A moment bootstrap for the Hubbard model on the honeycomb bilayer at n = 1

Spin-½ electrons move on an infinite two-dimensional lattice with sites A, B, C and D in each cell. Each cell's bonds, with the far end's cell offset in brackets, are of two types:
  α: A–B, C–D, B–A(1,0), D–C(1,0), B–A(0,1), D–C(0,1)
  β (between the layers): A–C, B–D
Each site has four bonds.

  H = −Σ_bonds t T_ij + Σ_sites (U/2) q_i²,

with T_ij = Σ_σ (c†_iσ c_jσ + h.c.) and q_i = n_i − 1. Here t = 1 and U = 10. There is n = 1 electron per site, and e is the ground-state energy per site. Which families of operators raise the lower bound on e most?

Bounds on e are rounded outwards (lower ones down, upper ones up). Gaps and percentages come from the rounded bounds.

For any operators O_a, the matrix ⟨O_a† O_b⟩ is positive semidefinite. The expectation values (moments) of a ground state averaged over the symmetries of H, particle–hole included, obey this. So the least energy of all symmetric moments that do, and that have the given density, is a lower bound, which a sum of squares certifies. Sites are named by position, so B10 is site B of cell (1,0). The equation of motion
  [c↑(A11), H] = −[c↑(B01) + c↑(B10) + c↑(B11) + c↑(C11)] + 10(n↓(A11) − ½) c↑(A11)
suggests which O to try.

Positive density matrices on single bonds, kept throughout, give e ≥ −2.2170. At that optimum the amplitudes g = ⟨c†_i↑ c_j↑⟩ around a site have Σg² = 4 × 0.424² ≈ 0.719, above Pauli's limit ⟨n↑⟩(1 − ⟨n↑⟩) = 0.500 × 0.500 ≈ 0.250. Operators are taken from windows: those of radius 0 to 2, counted in bonds, around the sites A00 B00 C00 D00 A01 hold 5, 14 and 31 sites. Taking as O every c_i and c†_i in the largest window gives −1.4483. That optimum has Σg² = 4 × 0.210² ≈ 0.176. The site is empty, spin up, spin down or doubly occupied with probabilities 0.023, 0.477, 0.477 and 0.023, for which Cauchy–Schwarz allows 0.477(√0.023 + √0.023)² ≈ 0.044, so no state has these moments. Adding b_iσ = (2n_i,−σ − 1)c_iσ gives −0.6416. With windows of radius 0, 1 and 2 this bound is −0.9243, −0.6496 and −0.6416.

Upper bounds come from trial states. Uncorrelated sites, filled at random so as to minimize just the on-site terms, have energy 0. A Hartree–Fock state (local spins up to 0.46, hardly any net spin) gives e ≤ −0.3834. Separate strips holding 7/8 of the bonds, in matrix-product states of bond dimension 120, give e ≤ −0.3880. A gap is the distance from a lower bound to −0.3880, relative to the energy 0.3880 gained over the uncorrelated sites.

Each round now tries every remaining family and keeps the best. One-site operators fill the window of radius 2, and the others that of radius 1, which has 18 bonds. Here a pair i, j is a bond; l is two bonds from i; S is the spin. Adjoints and all spin components are included. The 4-site ρ is the density matrix of the sites A00 B00 C00 D00. A ground state also has ⟨[H, O]⟩ = 0, which is tried for number-conserving O of low degree whose equation needs no new moments. Each entry is the rise of the rounded lower bound, in percent of the distance 0.2536 from −0.6416 to the upper bound, and 0 stands for anything under 0.05.
family | new moments at first | round 1 | round 2 | round 3 | round 4
{n_i, n_i², S_i, c†_i c_j} | 186 | 0 | 0 | 0 | 0
{c_i c_i, c_i c_j} | 69 | 0 | 0 | 0 | 0
q_i c_j | 100 | 10.7 | 0.4 | 0.2 | 0.3
S_i c_j | 134 | 47.6 | kept | kept | kept
c†_i c_j c_j | 99 | 1.4 | 0.2 | 0.1 | 0.1
S_i S_j | 67 | 0 | 0 | 0 | 0
q_i q_j | 25 | 0 | 0 | 0 | 0
S_i b_j | 134 | 26.6 | 9.2 | kept | kept
q_i b_j | 100 | 8.8 | 0.1 | 0.1 | 0
c†_i c_l | 237 | 0 | 0 | 0 | 0
S_i c_l | 324 | 13.9 | 7.6 | 8.0 | kept
4-site ρ | 160 | 0 | 1.2 | 1.9 | 0.1
⟨[H, O]⟩ = 0 | 0 | 0 | 0 | 0 | 0
Once S_i c_j is in, the gain from 4-site ρ grows from 0% to 1.2%. Most of what q_i c_j offered in round 1 is also supplied by S_i c_j.

In the ladder each row adds to those above it. The last columns are some uncertified means at one optimum. Sums and limits use their unrounded values.
added | moments | largest matrix | seconds for this solve alone | lower bound | gap | q_i² | T_ij on α | T_ij on β | S_i·S_j on α | S_i·S_j on β | Σg² | its Cauchy–Schwarz limit
bonds only | 13 | 4 | <0.1 | −2.2170 | 471% | 0.235 | 1.696 | 1.696 | −0.574 | −0.574 | 0.719 | 0.180
c_i | 23 | 31 | <0.1 | −1.4483 | 273% | 0.046 | 0.840 | 0.840 | −0.715 | −0.715 | 0.176 | 0.044
b_i | 46 | 62 | <0.1 | −0.6416 | 65% | 0.088 | 0.557 | 0.495 | −0.464 | −0.436 | 0.074 | 0.081
S_i c_j | 180 | 98 | 0.2 | −0.5208 | 34% | 0.092 | 0.514 | 0.415 | −0.325 | −0.259 | 0.060 | 0.083
S_i b_j | 415 | 134 | 0.8 | −0.4974 | 28% | 0.091 | 0.497 | 0.415 | −0.338 | −0.280 | 0.057 | 0.083
S_i c_l | 1088 | 190 | 4 | −0.4772 | 23% | 0.089 | 0.482 | 0.397 | −0.317 | −0.263 | 0.053 | 0.081
q_i c_j | 1386 | 226 | 7 | −0.4765 | 23% | 0.089 | 0.481 | 0.397 | −0.316 | −0.264 | 0.053 | 0.081
A spin with four neighbours has Σ_j S_i·S_j ≥ −1.5. In the row 'b_i', a site holds a spin with probability 0.912, which allows −1.368, yet the sum is −1.828. The later rows respect this to 0.01.

From the bound −0.4765 after round 4, leaving out b_i costs 0.2027; c_i costs 0.1911; S_i b_j costs 0.0241; S_i c_j costs 0.0217; S_i c_l costs 0.0203; q_i c_j costs 0.0007.

The gap 0.0885 of the best bound splits among the terms of H by the difference of their uncertified means:
term | coefficient per site | mean in the bound | in the best trial state | part of the gap
q_i² | 5 | 0.08874 | 0.06755 | −0.106
T_ij on α bonds | −1.5 | 0.48105 | 0.34455 | 0.205
T_ij on β bonds | −0.5 | 0.39713 | 0.41807 | −0.010

Result: −0.4765 ≤ e ≤ −0.3880, a gap of 23%. The best mean-field energy found, −0.3834, is too high by 0.0046 to 0.0931.